Using the spin of an open shell in a 2-RDM bound: 7 electrons in 6 orbitals of the radical cation of nitromethane with its C–H7 bond stretched to 1.25 Å

CH₃NO₂⁺, the radical cation of nitromethane (SMILES C[N+](=O)[O-], with its heavy atoms numbered from the left), with its C–H7 bond stretched from 1.10 to 1.25 Å. Bond lengths in Å: C–N 1.57. We keep 7 electrons in 6 atom-centred combinations of ROHF/cc-pVDZ orbitals of the doublet, and freeze the other 24. They are 1 = sp(C→N), 2 = sp(N→C), 3 = p(O3), 4 = sp(C→H7), 5 = s(H7), 6 = p′(O3).

H = Σ h_pq E_pq + ½ Σ (pq|rs)(E_pq E_rs − δ_qr E_ps), where E_pq = a_p†a_q + b_p†b_q, and a and b annihilate up and down electrons. Our bounds are for this finite model, defined by these rounded integrals, with h_pq = h_qp, (pq|rs) = (qp|rs) = (rs|pq) and all others zero. Repulsion integrals under 2 were replaced by their mean field. All energies are in millihartree.
h11 = −2908, h22 = −3590, h33 = −3528, h44 = −2822, h55 = −2197, h66 = −3540, h12 = −415, h13 = 2, h14 = −170, h15 = −33, h16 = 12, h23 = 6, h24 = −26, h25 = −14, h26 = 178, h34 = 16, h35 = 3, h36 = 1, h45 = −314, h46 = −17, h56 = −1
(11|11) = 710, (11|22) = 477, (11|33) = 268, (11|44) = 617, (11|55) = 347, (11|66) = 269, (22|22) = 956, (22|33) = 413, (22|44) = 372, (22|55) = 253, (22|66) = 394, (33|33) = 722, (33|44) = 230, (33|55) = 177, (33|66) = 694, (44|44) = 766, (44|55) = 461, (44|66) = 231, (55|55) = 781, (55|66) = 174, (66|66) = 823
(12|12) = 15, (14|14) = 62, (15|15) = 4, (23|23) = 7, (24|24) = 4, (26|26) = 4, (36|36) = 36, (45|45) = 14
(11|12) = 19, (11|14) = 28, (11|15) = 8, (11|24) = 3, (11|26) = 2, (11|34) = 2, (11|45) = −18, (11|46) = −2, (22|12) = 19, (22|14) = 36, (22|15) = 8, (22|24) = −17, (22|25) = −2, (22|26) = 6, (22|34) = −7, (22|35) = −4, (22|45) = −3, (22|46) = 2, (33|12) = 4, (33|14) = 9, (33|15) = 5, (33|16) = 4, (33|24) = −9, (33|26) = −7, (33|34) = 5, (33|45) = −2, (33|56) = 2, (44|12) = −5, (44|14) = 23, (44|15) = 2, (44|16) = −2, (44|23) = −2, (44|24) = 7, (44|26) = 2, (44|34) = 8, (44|46) = −5, (55|12) = −2, (55|13) = −2, (55|14) = 11, (55|15) = −13, (55|23) = −3, (55|24) = 5, (55|25) = −2, (55|26) = 2, (55|34) = 4, (55|35) = 2, (55|45) = 21, (55|46) = −3, (55|56) = −2, (66|12) = 5, (66|14) = 7, (66|15) = 5, (66|16) = 4, (66|24) = −8, (66|26) = −6, (66|34) = 6, (66|45) = −2, (66|56) = 3
(12|14) = 9, (14|15) = −3, (14|23) = −3, (14|24) = −3, (14|45) = 3, (23|24) = −3, (23|36) = −2

How cheaply can we narrow the window on the energy E of the lowest doublet, and how much comes from its spin alone? The variational 2-RDM (two-electron reduced density matrix) lower bound, or bootstrap, is a semidefinite program. Its unknowns are the one- and two-body moments (expectation values), and it minimizes ⟨H⟩ under conditions that the true state meets. The moments that it finds, the minimizer, need not be those of any state. They can be taken real, and averaged over spin rotations. For an open shell, averaging over rotations makes the program smaller but the bound weaker. We start with the sum rules ⟨N⟩ = 7, ⟨E_pq N⟩ = 7⟨E_pq⟩ and ⟨S²⟩ = ¾, and with ⟨O†O⟩ ≥ 0 for every O that removes two electrons (the P condition), adds two (Q) or moves one (G). Our plan from the start is to take the state with Sz = S in place of the average over rotations. In the first step we compare that with some cheap conditions, and then we set a target for the gap. At each later step we try further conditions, going on to larger ones, up to a limit, if none gains much. We shortlist them by their results, and from that list keep the cheapest that meets the target, or else the cheapest that gains at least half as much as the best.

For orbital 1, say, α1 = a1†a1, β1 = b1†b1, α1′ = 1 − α1, n1 = E11, q1 = n1 − 1, S1 is its spin, and s1 projects on single occupation. A configuration lists the number of electrons in each orbital. The upper bound comes from a trial state, here the lowest doublet eigenvector, at −15570.885. Its main configurations, with their weights rounded down, are 112111 27.6%, 022111 23.1%, 112201 12.8%, 022201 12.4%, 112021 5.7%, 022021 4.0%. Numbers are computed in floating point unless they are called proved. Proved bounds are rounded outwards. Unproved energies and gains can be off by 1 in their last digit, as we round them so that they add up. Working uses the printed numbers, an expectation value given without working uses the unrounded moments, and a 0 may be a small number rounded.

Step 1. P, Q and G give −15574.932, which leaves a gap of 4.047. We show a few of the moments, rounded, in units of 10⁻⁴. We mostly pick ones that differ a lot from the trial state's, or that a test below depends on.
moment | meaning | trial state | minimizer
S1·S2 | spin correlation of sp(C→N) and sp(N→C) | −3453 | −3487
S1·S4 | spin correlation of sp(C→N) and sp(C→H7) | 70 | 124
S1·S6 | spin correlation of sp(C→N) and p′(O3) | 325 | 423
S2·S6 | spin correlation of sp(N→C) and p′(O3) | −369 | −550
S5·S6 | spin correlation of s(H7) and p′(O3) | 34 | 143
E62 | an electron from sp(N→C) to p′(O3) | −2705 | −2829
E41² | a pair from sp(C→N) to sp(C→H7) | −113 | −243
Against the trial state, the minimizer changes the terms of H that move no electrons by −4.18. Among the others, it saves most on moving an electron from sp(N→C) to p′(O3) (−4.23).

In this step we search separately for inequalities that involve the total spin, and reserve up to two numbered tests for them, even if other kinds of test promise more. To find the other numbered tests, we scan thousands of simple inequalities and equations at the minimizer, and pick a few that it breaks, favouring short ones with a large estimated gain.

(1) Let T = S1 + S2 + S6, the spin of sp(C→N), sp(N→C) and p′(O3), and R = S − T. They must couple to spin ½, so T·S = ½(S² + T² − R²) is 0 if T² = 0, and otherwise has these ranges: T² = ¾, −¼ to ¾; T² = 2, −½ to 1; T² = 15/4, −¾ to 5/4. So T² − T·S ≥ 0.
⟨T·R⟩ = ⟨S1·S3 + S1·S4 + S1·S5 + S2·S3 + S2·S4 + S2·S5 + S3·S6 + S4·S6 + S5·S6⟩ = 1 + 124 + (−118) + (−1) + (−103) + 93 + 1 + (−88) + 143 = 52
With T·S = T² + T·R, ⟨T² − T·S⟩ = ⟨−T·R⟩ = −52, which is impossible. The trial state gives 18.2. Mixing in 52/70.2 ≈ 74% of the trial state would repair it, so alone it can close at most that much of the gap.

(2) An odd number of electrons in sp(C→N), sp(N→C) and p′(O3) leaves a net spin. With Y = q1 + q2 + q6 and T = S1 + S2 + S6, Y + 2Tz is odd, so its square is at least 1, and averaging over rotations gives 3Y² + 4T² ≥ 3.
⟨Y²⟩ = ⟨3 − s1 − s2 − s6 + 2 q1q2 + 2 q1q6 + 2 q2q6⟩ = 30000 − 4992 − 5211 − 9170 + 2(−4506) + 2(−437) + 2(−295) = 151
⟨T²⟩ = ⟨¾ s1 + ¾ s2 + ¾ s6 + 2 S1·S2 + 2 S1·S6 + 2 S2·S6⟩ = ¾(4992) + ¾(5211) + ¾(9170) + 2(−3487) + 2(423) + 2(−550) ≈ 7302
⟨3Y² + 4T² − 3⟩ = 3(151) + 4(7302) − 30000 = −339, which is impossible. The trial state gives 155.

Erdahl's T1 condition is ⟨O†O + OO†⟩ ≥ 0 for any sum O of products of three annihilators. The three-body terms cancel. T2 is like T1, but for products of a creator followed by two annihilators. Braces limit O to some orbitals. Three sets in braces give the orbitals for each of O's three factors. Doublet or quartet limits O to that spin. We can ask that a few orbitals have a positive reduced density matrix, with only the electron numbers and spins that the other orbitals can complete. Its higher moments are new unknowns, shared with any other condition on those orbitals.
A condition's cost is its number of Lagrange multipliers: one for an equation or inequality, and r(r + 1)/2 for each spin block with r rows, which makes 2034 for P, Q and G. Its least eigenvalue is that of its matrix at the current minimizer, in the moments' units, with a row for each distinct product of operators. Its gain is the rise in the bound when we add it and solve again. A density matrix has a row for each allowed state. Higher moments are chosen to make the least eigenvalue as large as possible, even where kept conditions share them.
Instead of averaging over rotations, we can take the member |ψ⟩ of the multiplet with Sz = S. Its up and down moments are then separate unknowns, the sum rules say that N↑ − 4, N↓ − 3 and S₊ = Σ a_p†b_p annihilate it, and each block has one change in Sz instead of one spin.
To search for good orbitals for a type of condition, we estimate the gains of many choices, solve with up to three of the most promising, and list the best. Other candidates may just take the orbitals of a numbered test. In all we solve with 15 conditions, and list 9.
condition | cost | least eigenvalue | gain
(1) alone | 1 | – | 0.170
(1) for every choice of orbitals | 10 | – | 0.170
(2) for every choice of orbitals | 20 | – | 0.126
density matrix of {1,2,6} | 104 | −3.1 | 1.172
quartet T2 on {1,2,4,6} | 300 | −28 | 1.010
density matrices of {1,2,6}, {1,4,5} and {4,5,6} | 312 | −5.1 | 1.569
T2 on {1,2,4,6}†{2,6}{1,2,6} | 606 | −40 | 0.988
T1 on {1,2,4}{1,2,4,6}{2,4,5,6} | 685 | −62 | 2.250
P, Q and G for Sz = S | 5772 | – | 2.435
Taking Sz = S gains most in this table, but we put a low cap on the others' cost. Adding all of T1 instead would gain 3.116 at a cost of 2695. As planned, we take Sz = S from now on, and the gap falls to 1.612. We set a target of 0.2.

Step 2. The unit is now 10⁻⁵.
moment | meaning | trial state | minimizer
α5 − β5 | spin density of s(H7) | 900 | 1272
α6 − β6 | spin density of p′(O3) | 91567 | 91214
S1·S4 | spin correlation of sp(C→N) and sp(C→H7) | 701 | 1278
S1·S5 | spin correlation of sp(C→N) and s(H7) | −771 | −1332
E41² | a pair from sp(C→N) to sp(C→H7) | −1129 | −1885

The negative eigenvalues of the whole T1 matrix, over spin orbitals, add up to −3719 in those units, with most weight on products of the orbitals 145 (11%), 124 (7%), 245 (6%) and 456 (6%). Those of T2 add up to −18257, led by 2†45 (4%), 4†12 (3%), 5†12 (3%) and 1†12 (3%).

(3) In a doublet, the spins of p(O3) and p′(O3) are correlated equally along every axis, since 3 S3z S6z − S3·S6 has spin 2, which can't couple ½ to ½.
⟨3 S3z S6z − S3·S6⟩ = ⟨−½ α3′α6 + ½ β3′α6 + ½ α3′β6 + a3†b6†b3a6 − ½ β3′β6⟩ = −½(72) + ½(279) + ½(21) + (−7) − ½(239) = −12.5, which is impossible.

Spin-resolved P, Q and G count only the part of O|ψ⟩ whose spin equals its Sz = M ≥ 0. With O′ = [S₊, O] and O″ = [S₊, O′], its squared norm is ⟨O†O⟩ − ⟨O′†O′⟩/(2M + 2) + ⟨O″†O″⟩/(2(2M + 2)(2M + 3)). The quadrupole sum rules say that all two-body operators of spin 2 have zero expectation in a doublet.
We solve with 12 conditions, and list 8.
condition | cost | least eigenvalue | gain
T1 on {1,2,4} | 92 | −44 | 0.067
T2 on {1,2} | 116 | 81 | 0.000
quadrupole sum rules | 120 | – | 0.115
density matrix of {1,2,4} | 218 | – | 0.342
T1 on {2,5}{1,2,4}{1,4,5} | 526 | −139 | 0.651
spin-resolved P | 786 | −24 | 0.020
spin-resolved Q | 786 | −14 | 0.024
spin-resolved G | 3294 | −73 | 0.164
We keep the density matrix of {1,2,4}, and the gap falls to 1.270.

Step 3. The unit is now 10⁻⁴.
moment | meaning | trial state | minimizer
α5 − β5 | spin density of s(H7) | 90 | 123
α6 − β6 | spin density of p′(O3) | 9157 | 9119
S1·S5 | spin correlation of sp(C→N) and s(H7) | −77 | −114
S2·S5 | spin correlation of sp(N→C) and s(H7) | 66 | 104
E62 | an electron from sp(N→C) to p′(O3) | −2705 | −2718

The negative eigenvalues of T1 add up to −326, led by 145 (12%), 456 (6%), 124 (6%) and 245 (6%). Those of T2 add up to −1545, led by 2†45 (4%), 4†45 (3%), 1†45 (3%) and 4†12 (3%).

(4) In a doublet, the spins of s(H7) and p′(O3) are correlated equally along every axis, since S5·S6 − 3 S5z S6z has spin 2, which can't couple ½ to ½.
⟨S5·S6 − 3 S5z S6z⟩ = ⟨−½ α5α6 + ½ β5α6 + ½ α5β6 − a5†b6†b5a6 − ½ β5β6⟩ = −½(4102) + ½(3979) + ½(290) − (−32) − ½(257) = −13, which is impossible.

We solve with 18 conditions, and list 11.
condition | cost | least eigenvalue | gain
density matrix of {1,3} | 26 | – | 0.000
T1 on {1,4,5} | 92 | −2.7 | 0.016
T2 on {1,2} | 116 | 13 | 0.000
quadrupole sum rules | 120 | – | 0.131
T1 on {5}{1,4}{1,4,6} | 144 | −6.0 | 0.087
density matrix of {1,4,5} | 218 | – | 0.246
T1 on {1,2,4,5} | 620 | −11 | 0.404
spin-resolved P | 786 | −5.8 | 0.025
spin-resolved Q | 786 | −1.4 | 0.032
T2 on {1,2,6}†{5,6}{4,5,6} | 1212 | −6.4 | 0.051
spin-resolved G | 3294 | −7.8 | 0.166
We keep the density matrix of {1,4,5}, and the gap falls to 1.024.

Step 4. The unit is now 10⁻⁵.
moment | meaning | trial state | minimizer
α5 − β5 | spin density of s(H7) | 900 | 1229
α6 − β6 | spin density of p′(O3) | 91567 | 91207
S1·S5 | spin correlation of sp(C→N) and s(H7) | −771 | −1125
S4·S6 | spin correlation of sp(C→H7) and p′(O3) | −311 | −571
E62 | an electron from sp(N→C) to p′(O3) | −27048 | −27174
Against the trial state, the minimizer changes the terms of H that move no electrons by −1.48. Among the others, it saves most on moving an electron from sp(N→C) to p′(O3) (−0.44), then a pair from sp(C→N) to sp(C→H7) (−0.25), then an electron from p(O3) to sp(C→H7) (−0.25).

The negative eigenvalues of T1 add up to −3090, led by 145 (11%), 456 (7%), 126 (6%) and 124 (6%). Those of T2 add up to −13935, led by 2†45 (3%), 4†12 (3%), 4†45 (3%) and 5†45 (2%).

(5) In a doublet, the spins of sp(C→H7) and s(H7) are correlated equally along every axis, since S4·S5 − 3 S4z S5z has spin 2, which can't couple ½ to ½.
⟨S4·S5 − 3 S4z S5z⟩ = ⟨−½ α4α5 + ½ β4α5 + ½ α4β5 − a4†b5†b4a5 − ½ β4β5⟩ = −½(301) + ½(29857) + ½(29024) − 29233 − ½(141) = −13.5, which is impossible.

We solve with 12 conditions, and list 8.
condition | cost | least eigenvalue | gain
T2 on {1,2} | 116 | 131 | 0.000
quadrupole sum rules | 120 | – | 0.154
density matrix of {1,2,6} | 218 | – | 0.105
T1 on {1,2,4,5} | 620 | −90 | 0.193
spin-resolved Q | 786 | −23 | 0.027
spin-resolved P | 786 | −38 | 0.014
T1 on {1,5}{1,2,4}{4,5,6} | 1350 | −127 | 0.437
spin-resolved G | 3294 | −70 | 0.143
We keep T1 on {1,5}{1,2,4}{4,5,6}, and the gap falls to 0.587.

Step 5.
moment | meaning | trial state | minimizer
α1 − β1 | spin density of sp(C→N) | 7562 | 7816
α5 − β5 | spin density of s(H7) | 900 | 1228
S4·S6 | spin correlation of sp(C→H7) and p′(O3) | −311 | −573
S5·S6 | spin correlation of s(H7) and p′(O3) | 337 | 571
E62 | an electron from sp(N→C) to p′(O3) | −27048 | −27209

The negative eigenvalues of T1 add up to −1344, led by 124 (7%), 456 (6%), 125 (6%) and 145 (5%). Those of T2 add up to −6298, led by 2†45 (3%), 5†45 (3%), 5†12 (3%) and 2†12 (3%).

(6) In a doublet, the spins of sp(N→C) and p(O3) are correlated equally along every axis, since S2·S3 − 3 S2z S3z has spin 2, which can't couple ½ to ½.
⟨S2·S3 − 3 S2z S3z⟩ = ⟨½ α2α3′ − ½ β2α3′ − ½ α2β3′ − a2†b3†b2a3 + ½ β2β3′⟩ = ½(60) − ½(46) − ½(120) − 9 + ½(90) = −17, which is impossible.

T2′ extends T2 by letting each of its two squares add its own single annihilators, on any of the same orbitals, to O.
We solve with 16 conditions, and list 11.
condition | cost | least eigenvalue | gain
T2 on {1,2} | 116 | 133 | 0.000
quadrupole sum rules | 120 | – | 0.098
density matrix of {1,2,6} | 218 | – | 0.039
T1 on {1,2}{1,4}{2,4,6} | 400 | −55 | 0.117
T1 on {1,2,4,6} | 620 | −61 | 0.138
T1 on {1,2,4,5} | 620 | −18 | 0.022
spin-resolved P | 786 | −15 | 0.007
spin-resolved Q | 786 | −7.1 | 0.015
T2′ on {1,2,6}†{1,4,5}{1,4,5} | 2252 | −12 | 0.004
T1 on {1,2,4,5,6} | 2660 | −88 | 0.304
spin-resolved G | 3294 | −32 | 0.088
The last addition has cut the gain of T1 on {1,2,4,5} from 0.193 to 0.022. We keep T1 on {1,2,4,5,6}, and the gap falls to 0.283.

Step 6. The unit is now 10⁻⁴.
moment | meaning | trial state | minimizer
α5 − β5 | spin density of s(H7) | 90 | 102
α6 − β6 | spin density of p′(O3) | 9157 | 9144
S1·S5 | spin correlation of sp(C→N) and s(H7) | −77 | −88
S4·S6 | spin correlation of sp(C→H7) and p′(O3) | −31 | −40
E62 | an electron from sp(N→C) to p′(O3) | −2705 | −2711

The negative eigenvalues of T1 add up to −55, led by 245 (10%), 145 (8%), 345 (7%) and 123 (5%).

We solve with 9 conditions, and list 7.
condition | cost | least eigenvalue | gain
quadrupole sum rules | 120 | – | 0.043
density matrix of {1,2,5} | 218 | – | 0.002
T1 on {1,3,4,5} | 620 | −2.0 | 0.027
spin-resolved Q | 786 | −0.36 | 0.005
spin-resolved P | 786 | −0.54 | 0.004
T1 on {1,5}{1,2,4,5}{3,4,5,6} | 3072 | −3.1 | 0.099
spin-resolved G | 3294 | −1.8 | 0.033
We keep T1 on {1,5}{1,2,4,5}{3,4,5,6}, and the gap falls to 0.184.

That meets the target. All three spin-resolved conditions and the quadrupole sum rules, in place of our additions, would leave 1.312. Leaving out each addition in turn would lose 0.015, 0.002, 0.000, 0.162 and 0.099. So T1 on {1,5}{1,2,4}{4,5,6}, the costliest that the target can spare, could now be dropped, which would save 1350 and leave a gap of 0.184. For comparison, P, Q and G for Sz = S would leave 0.108 with all of T1 at a cost of 8610, or 0.004 with all of T2′ at a cost of 109632.

For the conditions that we kept, the Lagrange multipliers write H as a constant plus terms with nonnegative expectation values (a sum-of-squares certificate, too long to print). Rounding them and the trial state, checking in exact arithmetic and rounding the result outwards proves −15571.070 ≤ E ≤ −15570.885.
Evaluating the certificate in the trial state shows where the remaining gap is, rounded so as to add up: 0.004 in P, 0.020 in Q, 0.089 in G, 0.006 in the density matrix of {1,2,4}, 0.003 in the density matrix of {1,4,5}, 0.034 in T1 on {1,2,4,5,6} and 0.028 in T1 on {1,5}{1,2,4,5}{3,4,5,6}. The other condition has under 0.001.